Raising a lower bound with batches of operators: 6 electrons in 6 orbitals of azetidine with its C1–C4 bond stretched to 1.70 Å

Azetidine (C₃H₇N, SMILES C1CNC1, with its heavy atoms numbered from the left), with its C1–C4 bond stretched from 1.53 to 1.70 Å. Bond lengths in Å: N–C4 1.46; C4–H10 1.09. We keep 6 electrons in 6 localized RHF/6-31G orbitals, and freeze the other 26. Filled in the mean field: 1 = σ(N–C4), 2 = σ(C4–H10), 3 = σ(C1–C4). Empty: 4 = σ*(C1–C4), 5 = σ*(N–C4), 6 = σ*(C4–H10).

Let a_p and b_p remove an up and a down electron from orbital p, and E_pq = a_p†a_q + b_p†b_q. Then H = Σ h_pq E_pq + ½ Σ (pq|rs) (E_pq E_rs − δ_qr E_ps) is defined by these rounded integrals, with h_pq = h_qp and (pq|rs) = (qp|rs) = (rs|pq). Any others are set to zero. That can drop small repulsion integrals, apart from their mean field, which we add to h. With that and the rounding, this H is only a model of the active space. Energies are in millihartree.
h11 = −3077, h22 = −2909, h33 = −2721, h44 = −2088, h55 = −2167, h66 = −2022, h12 = −111, h13 = −165, h14 = 51, h15 = 270, h16 = −51, h23 = −132, h24 = 60, h25 = 70, h26 = −351, h34 = 379, h35 = 58, h36 = −46, h45 = 24, h46 = −33, h56 = −14
(11|11) = 728, (11|22) = 392, (11|33) = 387, (11|44) = 394, (11|55) = 659, (11|66) = 402, (22|22) = 691, (22|33) = 386, (22|44) = 397, (22|55) = 423, (22|66) = 637, (33|33) = 610, (33|44) = 570, (33|55) = 404, (33|66) = 390, (44|44) = 578, (44|55) = 416, (44|66) = 403, (55|55) = 651, (55|66) = 434, (66|66) = 636
(14|14) = 15, (15|15) = 171, (16|16) = 16, (23|23) = 17, (24|24) = 22, (25|25) = 24, (26|26) = 158, (34|34) = 156, (35|35) = 17, (36|36) = 17, (45|45) = 21, (46|46) = 20, (56|56) = 24
(11|12) = 17, (11|13) = 22, (11|15) = 50, (11|25) = −35, (11|26) = 92, (11|34) = −91, (11|35) = −29, (11|45) = 20, (11|46) = 20, (22|15) = −95, (22|16) = 25, (22|23) = 16, (22|34) = −108, (22|36) = 23, (22|45) = −19, (33|13) = 22, (33|14) = −26, (33|15) = −73, (33|23) = 22, (33|24) = −30, (33|26) = 84, (33|45) = 16, (33|56) = 21, (44|13) = 16, (44|14) = −21, (44|15) = −82, (44|23) = 15, (44|24) = −23, (44|26) = 93, (44|56) = 19, (55|13) = 16, (55|15) = 22, (55|25) = −24, (55|26) = 105, (55|34) = −106, (55|35) = −21, (55|46) = 17, (66|15) = −96, (66|16) = 18, (66|34) = −112, (66|36) = 17
(12|25) = −17, (14|45) = −16, (15|26) = −38, (15|34) = 45, (16|56) = −17, (23|24) = −18, (23|46) = −15, (24|46) = 18, (25|56) = 20, (26|34) = −44, (35|45) = −18, (36|46) = −17

E₀ is the lowest energy of this finite-basis H for 6 electrons with total spin 0. ⟨H⟩ is linear in the moments γ_pq = ⟨E_pq⟩ and Γ(pq|rs) = ⟨E_pq E_rs⟩ − δ_qr γ_ps, the spin-free one- and two-electron reduced density matrices (RDMs). As H is real, we can take the state to be real, with γ_pq = γ_qp and Γ(pq|rs) = Γ(rs|pq) = Γ(qp|sr). Minimizing ⟨H⟩ over all values of the moments that meet a chosen set of necessary conditions is a semidefinite program, and gives a lower bound (the variational 2-RDM method, or bootstrap).

Our operators are the excitations E_pq, the triplet excitations M_pq = √6 b_p†a_q, the singlet pairs S_pq = b_q a_p + b_p a_q, the triplet pairs T_pq = √6 a_q a_p, the hole pairs S† and T†, and c_p = √2 a_p and c†. The square roots only clear fractions. Averaging a state over all directions of its spin leaves γ and Γ unchanged, so we always do so, for trial states too. Then γ and Γ determine the averages of our operators' products.

The N-representability conditions that we impose are:
- Sum rules, two for the number of electrons and one for the total spin: Σ γ_pp = 6, Σ_r Γ(pq|rr) = 5γ_pq and Σ_r Γ(pr|rq) = −γ_pq.
- Box bounds: 0 ≤ γ_pp ≤ 2, 0 ≤ Γ(pp|qq) ≤ 4, and any other γ is within ±1 and Γ within ±2.
- ⟨A†A⟩ ≥ 0 for each single operator A above.
- The square O†O has ⟨O†O⟩ ≥ 0 for every real combination O of the operators in a chosen basis, so that their moment matrix ⟨A†B⟩ is positive semidefinite. It has a block for each type of operator, and the constant 1 counts as type E. Complete blocks give the P (S, T), Q (S†, T†) and G (E, M) conditions.

This H is small enough to diagonalize, so we do that first. To make a trial state, we take the main kets of the exact lowest state, and optimize and round their amplitudes. This trial state, which we don't normalize, gives an upper bound. In its kets, pq creates the singlet pair a_p†b_q† + a_q†b_p†, and pp creates a_p†b_p†.
ψ = 500|11 22 33⟩ − 59|11 22 44⟩ − 45|22 33 55⟩ − 44|11 33 66⟩ + 10|11 26 34⟩ − 9|15 22 34⟩ + 7|15 26 33⟩ + 6|11 44 66⟩ + 6|22 44 55⟩ − 5|11 33 44⟩ − 5|11 33 55⟩ − 4|11 22 55⟩ − 4|13 22 44⟩ + 4|33 55 66⟩ − 3|11 22 66⟩ − 3|11 23 44⟩ − 3|11 23 66⟩ − 3|12 33 55⟩ − 3|13 22 55⟩ − 3|22 33 44⟩ − 3|22 33 66⟩ − |15 26 44⟩ − |26 34 55⟩
Its energy is U ≈ −10816.185, and its correlation energy, counted from its first ket, is 57. The orbitals hold 1.98, 1.98, 1.97, 0.03, 0.02 and 0.02 electrons. By the gap we mean U minus the lower bound, and by a gain or loss a rise or fall of the lower bound. We also solve with complete blocks beforehand, and use that bound and E₀ to judge our progress and decide when to stop.

We start with these operators in the basis:
Complete blocks: M, T, T†
The bound is then −11002.7.

For a large molecule, one solve for each operator is too slow, so here we add batches of up to 7. A candidate is an operator or small group that would give its block a negative eigenvalue at the minimizer, and its square is that of the lowest eigenvector. In each round we shortlist up to 80 candidates, by cheap estimates that use ψ. Choices are made before rounding, and ties or very near ties are broken arbitrarily. Gains, losses and computed bounds follow from the rounded gaps, so a very small gain or loss shows as zero. Moments, matrix entries, weights and other diagnostics are each rounded from unrounded values, so they can disagree in the last digits, or show as zero when small. Numbers are computed in floating point unless they are called proved. Proved bounds are rounded outwards, and the windows between them come from the printed numbers, as do percentages. By the minimizer we mean the optimal moments, taken near their analytic centre if they aren't unique.

If a square averages to −v at the minimizer, forcing it up to zero should raise the bound by about kv²/2, where k is its stiffness. A new operator often gains more than that, since it allows other squares too. One extra solve gives the stiffness of every square: 1/k = gᵀ(∇²Φ)⁻¹g, where g is the gradient of that average with respect to the independent moments, and Φ = −μ Σ log det is the interior-point solver's barrier, summed over the blocks and scalar inequalities, at the central path's point with μ = gap/200.

Candidates can overlap, if they push the minimizer the same way. With C_ij = g_iᵀ(∇²Φ)⁻¹g_j, the overlap of two is C_ij/√(C_ii C_jj), and a batch's joint estimate is the maximum of w·v − wᵀCw/2 over weights w ≥ 0. We fill batches in several ways: by violation per operator, by estimate per operator, by whatever adds most to the joint estimate per operator, and by estimate within each of the two most promising blocks, if that gives a full batch that is new. To offset the factors √6, we divide the violations in blocks M, T and T† by 3 before comparing them. We then solve again for each batch and keep the best. The gains of single candidates and pairs are shown only for comparison, and the pairs are mostly those with the lowest and highest overlaps.

Round 1. The gap is 186.5.
The candidates in any of the batches:
add | lowest eigenvector of the enlarged matrix | eigenvalue −v | eigenvector's square in ψ | k | kv²/2 | gain
E15, E26, E34, E43 | 0.5 E15 − 0.5 E26 + 0.5 E34 + 0.4 E43 | −0.74 | 0.24 | 380 | 104 | 85.9
S11†, S55† | 0.9 S11† + 0.4 S55† | −0.47 | 0.29 | 440 | 49 | 34.4
S22†, S66† | 0.9 S22† + 0.4 S66† | −0.47 | 0.29 | 290 | 32 | 22.9
S33†, S44† | 0.9 S33† + 0.4 S44† | −0.51 | 0.26 | 300 | 39 | 25.1
Some pairs of them:
one | other | overlap | gain from both
E15, E26, E34, E43 | S11†, S55† | 0.43 | 99.9
E15, E26, E34, E43 | S22†, S66† | 0.32 | 93.2
S11†, S55† | S33†, S44† | 0.42 | 45.8
The batches:
filled by | candidates | sum of estimates | joint estimate | gain
most violated | S33†, S44†; S11†, S55†; S22†, S66† | 120 | 67 | 50.9
highest estimates | E15, E26, E34, E43; S11†, S55† | 153 | 112 | 99.9
best joint estimate | E15, E26, E34, E43; S11†, S55† | 153 | 112 | 99.9
We keep E15, E26, E34, E43, S11† and S55†.

The dual solution is a certificate: it writes ⟨H⟩ as the bound plus nonnegative terms, such as weighted squares. A term's slack is its value in ψ, so the slacks add up to the gap and show where the bound, or ψ, falls short. In a tight certificate, an operator's square can therefore have a large weight only if the operator nearly annihilates ψ. A certificate's split into squares isn't unique, so squares that we quote in different places can come from different splits.

Round 2. The gap is 86.6.
Terms with most slack, taking at most one from each block: the square of E34 + 0.56 E15 − 0.5 E26 + 0.32 E43 with weight 183 has 16; the square of M26 + 0.37 M25 + 0.33 M15 + 0.25 M22 + … with weight 99 has 12; the square of S11† + 0.2 S55† with weight 111 has 6.
The off-diagonal moments that lower the minimizer's energy most, relative to ψ, are Γ(15|26) = 0.63 (0.06 in ψ; coefficient −76 in ⟨H⟩, counting every term with this moment), Γ(26|26) = −0.39 (−0.17 in ψ; coefficient 158 in ⟨H⟩), Γ(15|15) = −0.37 (−0.18 in ψ; coefficient 171 in ⟨H⟩) and Γ(34|34) = −0.38 (−0.23 in ψ; coefficient 156 in ⟨H⟩).
The candidates in any of the batches:
add | eigenvector | −v | in ψ | k | kv²/2 | gain
1 | 0.8 E34 + 0.5 E15 − 0.4 E26 + 0.05 + … | −0.0025 | 0.058 | 12000 | <0.1 | 0.2
E22, E33, E44, E66 | 0.5 E44 − 0.5 E66 − 0.5 E22 + 0.5 E33 + … | −0.15 | 0.001 | 570 | 6.4 | 15.4
E51 | 0.7 E26 − 0.5 E15 − 0.3 E51 − 0.3 E34 + … | −0.25 | 0.16 | 650 | 20 | 29.6
E62 | 0.8 E15 − 0.5 E26 − 0.3 E62 + 0.2 E34 + … | −0.25 | 0.16 | 700 | 22 | 29.0
S11, S55 | S55 + 0.2 S11 | −0.12 | 0.040 | 390 | 2.8 | 3.1
S15†, S34† | 0.6 S34† + 0.6 S15† + 0.5 S11† + 0.08 S55† | −0.054 | 0.010 | 450 | 0.7 | 2.4
S22†, S66† | S22† + 0.2 S66† + 0.09 S11† + 0.03 S55† | −0.16 | 0.053 | 660 | 8.4 | 6.8
S26† | 0.7 S26† + 0.7 S11† + 0.1 S55† | −0.015 | 0.029 | 700 | 0.1 | 0.3
S33†, S44† | S33† + 0.2 S44† + 0.09 S11† + 0.05 S55† | −0.16 | 0.036 | 450 | 5.8 | 7.8
S34† | 0.7 S34† + 0.7 S11† + 0.1 S55† | −0.022 | 0.025 | 200 | <0.1 | 0.1
S46† | S11† + 0.2 S55† + 0.006 S46† | −0.000064 | 0.049 | 8900 | <0.1 | 0.0
Some pairs of them:
one | other | overlap | gain from both
E22, E33, E44, E66 | S22†, S66† | 0.59 | 15.4
E51 | E62 | 0.82 | 44.7
E62 | S33†, S44† | 0.04 | 36.3
S11, S55 | S46† | −0.50 | 3.1
The batches:
filled by | candidates | sum of estimates | joint estimate | gain
most violated | E51; E62; S22†, S66†; S33†, S44†; S34† | 56.2 | 38 | 60.0
highest estimates | E62; E51; S22†, S66†; S33†, S44†; S26† | 56.3 | 36 | 60.0
best joint estimate | E62; S22†, S66†; E51; S46†; S11, S55 | 53.2 | 48 | 57.1
block E only | E62; E51; E22, E33, E44, E66; 1 | 48.4 | 29 | 67.1
block S† only | S22†, S66†; S33†, S44†; S15†, S34†; S26† | 15.0 | 12 | 15.2
We keep the constant, E22, E33, E44, E51, E62 and E66. The sum E22 + E66 counts the electrons in σ(C4–H10) and σ*(C4–H10) together, and that number fluctuates much less than its parts: its variance is 0.0013 in ψ, against 0.034 for E22 alone. The new certificate has E22 in the square of E22 + 0.98 E66 − 0.32 E26 − 2.85 + …, with weight 203, and its cross terms with E22 supply −129 of the coefficient −702 of γ26 in ⟨H⟩.

Round 3. The gap is 19.45.
The candidates in any of the batches:
add | eigenvector | −v | in ψ | k | kv²/2 | gain
S11, S22, S55 | S55 + 0.1 S11 + 0.1 S22 | −0.040 | 0.034 | 1700 | 1.4 | 2.17
S11, S22, S55, S66 | 0.7 S55 + 0.7 S66 + 0.1 S22 + 0.1 S11 | −0.12 | 0.047 | 510 | 3.7 | 3.93
S15, S26, S34 | 0.6 S34 − 0.6 S26 + 0.5 S15 | −0.018 | 0.0032 | 4900 | 0.79 | 1.12
S22†, S33†, S44†, S66† | 0.6 S22† + 0.5 S11† + 0.5 S33† + 0.2 S44† + … | −0.28 | 0.12 | 190 | 7.4 | 10.23
S22†, S44†, S66† | 0.7 S22† + 0.7 S11† + 0.1 S55† + 0.1 S66† + … | −0.18 | 0.10 | 350 | 5.7 | 7.96
S23† | S11† − 0.2 S23† + 0.1 S55† | −0.0014 | 0.0028 | 4200 | <0.01 | 0.02
S26† | 0.8 S11† − 0.6 S26† + 0.09 S55† | −0.0026 | 0.0032 | 2800 | 0.01 | 0.04
S33† | 0.9 S11† + 0.4 S33† + 0.1 S55† | −0.011 | 0.026 | 680 | 0.04 | 0.19
S46† | S11† + 0.1 S55† + 0.018 S46† | −0.00064 | 0.0030 | 26000 | 0.01 | 0.02
Some pairs of them:
one | other | overlap | gain from both
S11, S22, S55 | S22†, S44†, S66† | 0.39 | 8.19
S11, S22, S55 | S33† | −0.14 | 2.45
S11, S22, S55, S66 | S22†, S44†, S66† | 0.43 | 8.71
S22†, S44†, S66† | S23† | 0.05 | 7.96
The batches:
filled by | candidates | sum of estimates | joint estimate | gain
most violated | S22†, S33†, S44†, S66†; S11, S22, S55 | 8.8 | 7.8 | 10.73
highest estimates | S22†, S44†, S66†; S11, S22, S55, S66 | 9.4 | 6.7 | 8.71
best joint estimate | S22†, S44†, S66†; S11, S22, S55, S66 | 9.4 | 6.7 | 8.71
block S† only | S22†, S44†, S66†; S33†; S26†; S46†; S23† | 5.76 | 6.0 | 10.28
block S only | S11, S22, S55, S66; S15, S26, S34 | 4.49 | 4.4 | 5.00
We keep S11, S22, S55, S22†, S33†, S44† and S66†. To see why S55 and S11 go together, note that S55|22 33 55⟩ = S11|11 22 33⟩. These kets have amplitudes −45 and 500 in ψ, so they cancel in S55 + 0.09 S11. Its square averages to 0.0012 in ψ, against 0.033 for S55 alone. The new certificate has S11 in the square of S55 + 0.1 S11 + 0.03 S22, with weight 57.

Round 4. The gap is 8.72.
Slack in each block or other part of the certificate, leaving out any that rounds to zero: E 1.2, M 4.4, S 0.1, S† 1.6, T 0.4, T† 1.0.
Terms with most slack: the square of S22† + 0.99 S33† + 0.92 S11† + 0.19 S44† + … with weight 41 has 1.5; the square of M44 − 0.84 M25 + 0.65 M45 + 0.63 M24 + … with weight 6.5 has 0.9.
Off the diagonal, the energy is lowered most by γ15 = −0.007 (0.000 in ψ; coefficient 540 in ⟨H⟩), Γ(34|34) = −0.256 (−0.232 in ψ; coefficient 156 in ⟨H⟩), Γ(26|26) = −0.196 (−0.174 in ψ; coefficient 158 in ⟨H⟩) and Γ(15|15) = −0.196 (−0.178 in ψ; coefficient 171 in ⟨H⟩).
The candidates in any of the batches:
add | eigenvector | −v | in ψ | k | kv²/2 | gain
E12 | 0.9 E34 − 0.4 E12 + 0.2 E26 − 0.1 E44 + … | −0.0036 | 0.0035 | 3900 | 0.03 | 0.07
E14, E45 | 0.5 E14 − 0.4 E44 − 0.4 E33 + 0.4 E22 + … | −0.0079 | 0.0032 | 5600 | 0.17 | 0.27
E24 | 0.6 E24 − 0.5 E15 + 0.4 E34 − 0.3 E44 + … | −0.0069 | 0.0011 | 2900 | 0.07 | 0.28
E45 | 0.5 E44 − 0.4 E22 + 0.4 E33 + 0.4 E45 + … | −0.0045 | 0.0036 | 7900 | 0.08 | 0.17
E54 | 0.5 E15 − 0.4 E66 − 0.4 E22 + 0.2 E54 + … | −0.0019 | 0.0025 | 24000 | 0.04 | 0.13
E56 | 0.4 E56 + 0.4 E44 − 0.4 E66 + 0.4 E33 + … | −0.0049 | 0.0044 | 6500 | 0.08 | 0.21
E65 | 0.5 E44 + 0.5 E33 − 0.5 E66 + 0.4 E65 + … | −0.0037 | 0.0038 | 10000 | 0.07 | 0.19
S25 | S55 − 0.3 S25 + 0.09 S11 + 0.03 S22 | −0.0018 | 0.0036 | 11000 | 0.02 | 0.05
S26 | 0.8 S55 + 0.6 S26 + 0.08 S11 + … | −0.0058 | 0.0033 | 1300 | 0.02 | 0.04
S33 | S55 + 0.1 S11 + 0.03 S33 + 0.03 S22 | −0.0044 | 0.0046 | 14000 | 0.14 | 0.19
S34 | 0.8 S55 − 0.6 S34 + 0.08 S11 + … | −0.017 | 0.0041 | 1200 | 0.17 | 0.17
S44 | 0.9 S55 + 0.4 S44 + 0.1 S11 + 0.04 S22 | −0.0084 | 0.013 | 1200 | 0.04 | 0.11
S56 | 0.8 S55 − 0.6 S56 + 0.08 S11 + … | −0.0063 | 0.0016 | 2200 | 0.04 | 0.07
S66 | 0.7 S66 + 0.7 S55 + 0.09 S22 + 0.08 S11 | −0.043 | 0.0035 | 560 | 0.52 | 0.54
S15† | 0.6 S15† − 0.6 S22† + 0.4 S33† − 0.05 S66† + … | −0.0083 | 0.0023 | 1500 | 0.05 | 0.07
S34† | 0.8 S22† − 0.6 S34† + 0.1 S11† + 0.08 S66† + … | −0.015 | 0.0065 | 1500 | 0.17 | 0.24
Some pairs of them:
one | other | overlap | gain from both
E45 | E54 | 0.82 | 0.21
E45 | S34† | −0.05 | 0.43
E56 | E65 | 0.79 | 0.28
S26 | S15† | −0.53 | 0.24
The batches:
filled by | candidates | sum of estimates | joint estimate | gain
most violated | S66; S34; S34†; S44; S15†; E24; S56 | 1.06 | 1.0 | 1.83
highest estimates | S66; S34; S34†; S33; E14, E45; E56 | 1.25 | 1.2 | 1.84
best joint estimate | S66; S34; S33; S44; E45; S26; S15† | 1.02 | 1.3 | 3.03
block S only | S66; S34; S33; S56; S44; S26; S25 | 0.95 | 1.2 | 2.82
block E only | E14, E45; E56; E24; E65; E54; E12 | 0.46 | 0.34 | 0.97
We keep E45, S26, S33, S34, S44, S66 and S15†. Since E45 takes an electron from the nearly empty σ*(N–C4), it nearly annihilates ψ, and its square averages to only 0.018 there.

Round 5. The gap is 5.69.
Terms with most slack: the square of E15 + 0.86 E34 − 0.65 E26 + 0.18 E43 + … with weight 219 has 0.5; the square of M11 − 0.8 M34 − 0.77 M45 + 0.73 M33 + … with weight 4.3 has 0.5; the square of S22† + 0.75 S11† + 0.6 S33† + 0.12 S66† + … with weight 47 has 0.44.
Off the diagonal, the energy is lowered most by γ15 = −0.007 (0.000 in ψ; coefficient 540 in ⟨H⟩), Γ(34|34) = −0.247 (−0.232 in ψ; coefficient 156 in ⟨H⟩), Γ(15|15) = −0.191 (−0.178 in ψ; coefficient 171 in ⟨H⟩) and Γ(26|26) = −0.187 (−0.174 in ψ; coefficient 158 in ⟨H⟩).
The candidates in any of the batches:
add | eigenvector | −v | in ψ | k | kv²/2 | gain
E12 | 0.8 E34 − 0.5 E12 − 0.1 E15 + 0.1 E43 + … | −0.0066 | 0.0048 | 2200 | 0.05 | 0.07
E23, E32, E46, E64 | 0.5 E32 − 0.5 E46 − 0.4 E23 − 0.4 E15 + … | −0.015 | 0.010 | 1500 | 0.17 | 0.42
E25 | 0.7 E34 − 0.6 E25 − 0.2 E26 − 0.2 E44 + … | −0.0072 | 0.0012 | 820 | 0.02 | 0.10
E32 | 0.9 E15 − 0.4 E32 − 0.1 E34 − 0.09 E45 + … | −0.0065 | 0.0053 | 1700 | 0.04 | 0.07
S12 | 0.7 S55 + 0.6 S66 − 0.4 S44 − 0.023 S12 + … | −0.0010 | 0.0022 | 19000 | 0.01 | 0.03
S15 | 0.7 S15 − 0.6 S66 − 0.3 S44 + 0.2 S34 + … | −0.018 | 0.0032 | 2900 | 0.47 | 0.31
S23 | 0.8 S66 + 0.6 S44 − 0.1 S26 − 0.03 S23 + … | −0.0018 | 0.0038 | 16000 | 0.03 | 0.05
S24 | 0.8 S44 + 0.5 S55 − 0.3 S24 + 0.2 S26 + … | −0.0021 | 0.0061 | 5500 | 0.01 | 0.04
S36 | 0.7 S66 − 0.6 S26 + 0.3 S36 − 0.2 S44 + … | −0.0018 | 0.0034 | 9800 | 0.02 | 0.03
S45 | 0.7 S66 − 0.6 S45 − 0.3 S34 − 0.2 S55 + … | −0.0072 | 0.0019 | 670 | 0.02 | 0.04
S46 | 0.6 S44 − 0.5 S46 + 0.4 S55 + 0.3 S66 + … | −0.0047 | 0.0037 | 1400 | 0.02 | 0.06
S12† | 0.8 S33† + 0.5 S12† − 0.2 S15† + 0.1 S11† + … | −0.0052 | 0.0015 | 550 | 0.01 | 0.01
S13† | 0.6 S13† + 0.5 S22† + 0.4 S33† + 0.3 S11† + … | −0.0072 | 0.0038 | 800 | 0.02 | 0.04
S26† | 0.7 S26† − 0.5 S11† − 0.5 S15† + 0.2 S22† + … | −0.0045 | 0.0029 | 2800 | 0.03 | 0.06
S34† | 0.7 S22† − 0.7 S34† − 0.2 S11† − 0.2 S15† + … | −0.017 | 0.0034 | 1700 | 0.25 | 0.25
S35† | 0.7 S22† + 0.5 S11† + 0.3 S15† + 0.2 S35† + … | −0.0016 | 0.0033 | 5200 | 0.01 | 0.01
S36† | 0.9 S11† + 0.3 S22† + 0.3 S36† + 0.2 S15† + … | −0.0023 | 0.0045 | 2500 | 0.01 | 0.02
S45† | 0.9 S22† − 0.3 S11† − 0.1 S15† − 0.03 S45† + … | −0.0017 | 0.0032 | 7200 | 0.01 | 0.03
Some pairs of them:
one | other | overlap | gain from both
S15 | S26† | 0.26 | 0.33
S45 | S45† | 0.49 | 0.06
S13† | S26† | −0.15 | 0.11
S26† | S36† | 0.34 | 0.07
The batches:
filled by | candidates | sum of estimates | joint estimate | gain
most violated | S15; S34†; E25; S45; S13†; E12; E32 | 0.87 | 0.79 | 0.87
highest estimates | S15; S34†; E12; E23, E32, E46, E64 | 0.94 | 0.87 | 1.06
best joint estimate | S15; S34†; E12; E23, E32, E46, E64 | 0.94 | 0.87 | 1.06
block S only | S15; S23; S45; S36; S46; S24; S12 | 0.58 | 0.56 | 0.54
block S† only | S34†; S26†; S13†; S45†; S12†; S36†; S35† | 0.34 | 0.38 | 0.58
We keep E12, E23, E32, E46, E64, S15 and S34†. Since E32 puts an electron into the nearly full σ(C1–C4), it nearly annihilates ψ, and its square averages to only 0.030 there. The new certificate has E32 in the square of E22 + 0.97 E66 + 0.35 E32 − 0.3 E46 − 2.1 + …, with weight 84, and its cross terms with E32 supply −18 of the coefficient −30 of Γ(23|46) in ⟨H⟩.

Round 6. The gap is 4.63.
Slack by part: E 1.13, M 1.40, S 0.59, S† 0.42, T 0.50, T† 0.59.
The candidates in any of the batches:
add | eigenvector | −v | in ψ | k | kv²/2 | gain
E14 | 0.5 E34 + 0.5 E14 + 0.4 E15 − 0.2 E44 + … | −0.0030 | 0.0026 | 5100 | 0.02 | 0.08
E16 | 0.7 E16 + 0.5 E15 − 0.4 E34 − 0.2 E33 + … | −0.0057 | 0.0011 | 2100 | 0.03 | 0.07
E21 | 0.6 E34 − 0.4 E21 − 0.3 E45 + 0.3 E26 + … | −0.0027 | 0.0055 | 4500 | 0.02 | 0.05
E24 | 0.7 E15 − 0.6 E24 − 0.2 E34 − 0.2 E26 + … | −0.0078 | 0.0013 | 1100 | 0.03 | 0.16
E25 | 0.7 E34 − 0.6 E25 − 0.1 E26 − 0.1 E33 + … | −0.0092 | 0.0017 | 620 | 0.03 | 0.13
E35 | 0.6 E35 − 0.5 E26 + 0.3 E15 + 0.3 E34 + … | −0.0049 | 0.0035 | 1400 | 0.02 | 0.05
E36 | 0.6 E36 − 0.5 E15 − 0.5 E26 + 0.3 E34 + … | −0.0048 | 0.0010 | 1800 | 0.02 | 0.06
E41 | 0.9 E26 − 0.3 E34 + 0.2 E15 + 0.023 E41 + … | −0.0010 | 0.0014 | 12000 | 0.01 | 0.03
S12 | 0.7 S55 + 0.5 S66 − 0.5 S44 − 0.03 S12 + … | −0.0013 | 0.0018 | 11000 | 0.01 | 0.03
S23 | 0.8 S66 + 0.4 S44 − 0.3 S55 − 0.03 S23 + … | −0.0013 | 0.0015 | 15000 | 0.01 | 0.03
S24 | 0.9 S44 + 0.2 S34 − 0.2 S24 − 0.2 S26 + … | −0.00082 | 0.0027 | 24000 | 0.01 | 0.02
S25 | 0.6 S44 − 0.5 S55 + 0.4 S25 − 0.3 S15 + … | −0.0023 | 0.0031 | 4600 | 0.01 | 0.04
S36 | 0.8 S26 − 0.4 S34 − 0.4 S36 − 0.3 S15 + … | −0.0021 | 0.0046 | 7800 | 0.02 | 0.03
S45 | 0.7 S66 − 0.6 S45 − 0.2 S34 + 0.1 S26 + … | −0.011 | 0.0019 | 370 | 0.02 | 0.04
S56 | 0.8 S55 − 0.5 S56 + 0.4 S66 + 0.08 S11 + … | −0.0017 | 0.0026 | 4700 | 0.01 | 0.02
S12† | 0.7 S33† + 0.6 S12† − 0.4 S34† + 0.2 S11† + … | −0.0082 | 0.0016 | 420 | 0.01 | 0.03
S23† | 0.6 S23† + 0.6 S11† + 0.4 S22† + 0.4 S33† + … | −0.0061 | 0.0027 | 760 | 0.01 | 0.06
Some pairs of them:
one | other | overlap | gain from both
E14 | E41 | −0.29 | 0.21
E21 | S36 | 0.04 | 0.08
S12 | S12† | 0.34 | 0.08
S24 | S25 | 0.32 | 0.06
The batches:
filled by | candidates | sum of estimates | joint estimate | gain
most violated | S45; E25; S12†; E24; S23†; E16; E35 | 0.15 | 0.15 | 0.42
highest estimates | E16; E24; E25; E14; S45; E36; S36 | 0.17 | 0.19 | 0.48
best joint estimate | E16; E24; E25; S45; E14; E36; E41 | 0.16 | 0.21 | 0.58
block E only | E16; E24; E25; E14; E36; E35; E21 | 0.17 | 0.16 | 0.53
block S only | S45; S36; S25; S23; S12; S24; S56 | 0.09 | 0.08 | 0.20
We keep E14, E16, E24, E25, E36, E41 and S45.

Round 7. The gap is 4.05.
Terms with most slack: the square of S55 + 0.71 S44 + 0.69 S66 + 0.22 S26 + … with weight 37 has 0.40; the square of S22† + 0.74 S11† + 0.52 S33† + 0.12 S66† + … with weight 53 has 0.38.
Off the diagonal, the energy is lowered most by γ15 = −0.007 (0.000 in ψ; coefficient 540 in ⟨H⟩), Γ(15|15) = −0.186 (−0.178 in ψ; coefficient 171 in ⟨H⟩) and Γ(26|26) = −0.181 (−0.174 in ψ; coefficient 158 in ⟨H⟩).
The candidates in any of the batches:
add | eigenvector | −v | in ψ | k | kv²/2 | gain
E11 | 0.4 E22 − 0.4 E34 + 0.4 E66 − 0.2 E11 + … | −0.00093 | 0.0019 | 36000 | 0.02 | 0.05
E21 | 0.7 E34 − 0.4 E21 + 0.3 E24 + 0.2 E22 + … | −0.0022 | 0.0039 | 4000 | 0.01 | 0.08
E31 | 0.8 E26 + 0.3 E31 + 0.3 E36 + 0.3 E16 + … | −0.0025 | 0.0028 | 2600 | 0.01 | 0.04
E35 | 0.6 E35 + 0.4 E24 + 0.3 E25 + 0.3 E34 + … | −0.0021 | 0.0014 | 2400 | 0.01 | 0.06
E53 | 0.9 E26 − 0.3 E14 − 0.2 E15 + 0.04 E53 + … | −0.0024 | 0.0025 | 3600 | 0.01 | 0.05
E55 | 0.4 E34 + 0.4 E44 − 0.4 E22 − 0.2 E55 + … | −0.00089 | 0.0018 | 37000 | 0.01 | 0.05
E56 | 0.6 E15 + 0.3 E22 − 0.3 E44 − 0.2 E56 + … | −0.00087 | 0.0028 | 22000 | 0.01 | 0.05
E65 | 0.4 E34 − 0.4 E33 − 0.3 E44 − 0.2 E65 + … | −0.00078 | 0.0021 | 25000 | 0.01 | 0.05
S12 | 0.7 S55 + 0.7 S66 + 0.2 S44 − 0.03 S12 + … | −0.0013 | 0.0051 | 22000 | 0.02 | 0.05
S13 | 0.7 S44 + 0.6 S55 − 0.3 S45 − 0.03 S13 + … | −0.0012 | 0.0040 | 20000 | 0.01 | 0.04
S16 | 0.7 S44 + 0.6 S55 + 0.3 S26 − 0.3 S16 + … | −0.0022 | 0.0047 | 3700 | 0.01 | 0.03
S23 | 0.9 S44 + 0.3 S66 − 0.2 S45 − 0.03 S23 + … | −0.0012 | 0.0037 | 25000 | 0.02 | 0.04
S24 | 0.9 S44 + 0.3 S34 − 0.1 S24 + 0.1 S33 + … | −0.00038 | 0.0024 | 43000 | <0.01 | 0.02
S25 | 0.7 S66 + 0.5 S44 − 0.3 S55 + 0.3 S25 + … | −0.0012 | 0.0029 | 7900 | 0.01 | 0.02
S46 | 0.7 S44 − 0.5 S46 + 0.2 S66 + 0.2 S55 + … | −0.0025 | 0.0033 | 2100 | 0.01 | 0.04
S56 | 0.6 S56 + 0.5 S44 − 0.5 S55 − 0.3 S66 + … | −0.0024 | 0.00070 | 770 | <0.01 | 0.02
S13† | 0.6 S13† + 0.5 S33† + 0.4 S11† − 0.4 S22† + … | −0.0032 | 0.0010 | 2500 | 0.01 | 0.04
S23† | 0.7 S22† + 0.5 S33† + 0.5 S23† − 0.2 S15† + … | −0.0024 | 0.0027 | 3900 | 0.01 | 0.04
S26† | 0.6 S33† − 0.6 S26† + 0.3 S34† + 0.3 S11† + … | −0.0027 | 0.0027 | 1700 | 0.01 | 0.02
S45† | S22† + 0.1 S11† + 0.09 S66† − 0.03 S45† + … | −0.0018 | 0.0043 | 7300 | 0.01 | 0.05
Some pairs of them:
one | other | overlap | gain from both
E11 | E55 | 0.99 | 0.05
E11 | S24 | −0.02 | 0.07
E35 | E53 | 0.46 | 0.20
S23 | S23† | −0.41 | 0.13
The batches:
filled by | candidates | sum of estimates | joint estimate | gain
most violated | S13†; S26†; S46; E31; S23†; S56; E53 | 0.06 | 0.05 | 0.22
highest estimates | S12; S23; E11; S13; E55; S13†; S45† | 0.10 | 0.08 | 0.29
best joint estimate | S12; E11; S23; S23†; S13†; E65; E35 | 0.10 | 0.11 | 0.38
block S only | S12; S23; S13; S16; S46; S25; S24 | 0.08 | 0.06 | 0.21
block E only | E11; E55; E53; E21; E56; E31; E65 | 0.08 | 0.05 | 0.35
We keep E11, E35, E65, S12, S23, S13† and S23†.

Round 8. The gap is 3.67.
The candidates in any of the batches:
add | eigenvector | −v | in ψ | k | kv²/2 | gain
E13 | 0.7 E26 + 0.3 E13 + 0.3 E36 + 0.2 E23 + … | −0.0020 | 0.0032 | 3600 | 0.01 | 0.04
E21 | 0.4 E34 − 0.4 E21 + 0.3 E46 + 0.3 E23 + … | −0.0021 | 0.0066 | 3600 | 0.01 | 0.06
E21, E56 | 0.4 E21 + 0.4 E56 − 0.4 E12 − 0.3 E65 + … | −0.0035 | 0.0082 | 2800 | 0.02 | 0.13
E31 | 0.8 E26 + 0.4 E36 + 0.3 E31 + 0.3 E25 + … | −0.0022 | 0.0027 | 2400 | 0.01 | 0.02
E42 | 0.6 E24 − 0.4 E34 − 0.3 E15 + 0.02 E42 + … | −0.00060 | 0.0022 | 26000 | <0.01 | 0.05
E53 | 0.7 E26 + 0.5 E35 − 0.4 E14 + 0.04 E53 + … | −0.0029 | 0.0026 | 6900 | 0.03 | 0.15
E61 | 0.7 E24 − 0.4 E36 + 0.4 E25 + 0.025 E61 + … | −0.0010 | 0.0018 | 11000 | 0.01 | 0.03
S13 | 0.7 S66 + 0.5 S44 + 0.5 S55 − 0.04 S13 + … | −0.0030 | 0.0051 | 6100 | 0.03 | 0.10
S14 | 0.9 S66 − 0.3 S55 − 0.2 S34 + 0.2 S14 + … | −0.00079 | 0.0019 | 4100 | <0.01 | 0.01
S16 | 0.8 S44 + 0.4 S55 − 0.3 S16 + 0.3 S26 + … | −0.0018 | 0.0039 | 3400 | 0.01 | 0.02
S24 | 0.8 S44 − 0.5 S55 − 0.1 S24 + 0.09 S66 + … | −0.00046 | 0.0013 | 20000 | <0.01 | 0.02
S25 | 0.8 S44 − 0.4 S55 + 0.3 S66 + 0.2 S25 + … | −0.00055 | 0.0018 | 11000 | <0.01 | 0.01
S46 | 0.7 S44 + 0.5 S66 − 0.4 S46 − 0.2 S26 + … | −0.0011 | 0.0030 | 4800 | <0.01 | 0.01
S56 | 0.7 S44 + 0.6 S56 + 0.2 S34 + 0.2 S45 + … | −0.0028 | 0.0011 | 240 | <0.01 | 0.01
S12† | 0.6 S11† + 0.6 S12† − 0.4 S34† + 0.3 S22† + … | −0.0023 | 0.0017 | 3000 | 0.01 | 0.03
S26† | 0.6 S26† − 0.5 S11† − 0.5 S33† − 0.3 S34† + … | −0.0028 | 0.0026 | 1500 | 0.01 | 0.02
S45† | 0.9 S22† − 0.4 S13† + 0.2 S33† − 0.03 S45† + … | −0.0016 | 0.0037 | 7100 | 0.01 | 0.03
Some pairs of them:
one | other | overlap | gain from both
E13 | S56 | −0.02 | 0.05
E21 | S12† | −0.20 | 0.08
E42 | E61 | 0.58 | 0.07
S16 | S12† | 0.33 | 0.05
The batches:
filled by | candidates | sum of estimates | joint estimate | gain
most violated | S13; E53; S56; S26†; S12†; E31; E21 | 0.10 | 0.11 | 0.45
highest estimates | E53; S13; S45†; E21, E56; S12†; E13 | 0.11 | 0.11 | 0.46
best joint estimate | E53; S13; S45†; S12†; E31; E21; S26† | 0.11 | 0.12 | 0.47
block E only | E53; E21, E56; E13; E31; E61; E42 | 0.08 | 0.06 | 0.45
block S only | S13; S16; S46; S24; S25; S14; S56 | 0.04 | 0.04 | 0.16
We keep E21, E31, E53, S13, S12†, S26† and S45†.

With 55 operators added, the bound is −10819.39 and the gap is 3.20. We stop here, because little is left to gain in this way.

Gains from completing one block: E → 0.28; S → 0.04; S† → 0.04.
Completing every block, which gives all of P, Q and G, would leave a gap of 2.857. Adding the T1 and T2 conditions as well, ⟨O†O + OO†⟩ ≥ 0 for every cubic O, would leave 0.427.

The sum-of-squares certificate for the conditions that we chose, rounded to rational numbers and verified in exact arithmetic, proves E₀ ≥ −10819.39. These are some of its main squares:
weight | operator | slack
494 | E15 − 0.17 E22 − 0.16 E66 + 0.59 + … | 0.21
457 | E26 − 0.11 E66 − 0.1 E22 + 0.29 + … | 0.18
338 | E34 + 0.2 E44 + 0.2 E33 − 0.41 + … | 0.19
254 | E22 + 0.98 E66 + 0.32 E44 − 2.52 + … | 0.33
110 | E33 + 0.99 E44 − 0.18 E24 − 1.99 + … | 0.18
64 | S44 + 0.12 S33 + 0.12 S26 − 0.08 S15 + … | 0.10
The sum E22 + E66 counts the electrons in σ(C4–H10) and σ*(C4–H10) together, and that number fluctuates much less than its parts: its variance is 0.0013 in ψ, against 0.033 for E66 alone.

With the trial state, we have proved −10819.39 ≤ E₀ ≤ −10816.18, a window of 3.21, or 5.6% of ψ's correlation energy. Our earlier diagonalization gave E₀ ≈ −10816.56, so the lower bound is off by 2.83 and the upper by 0.38.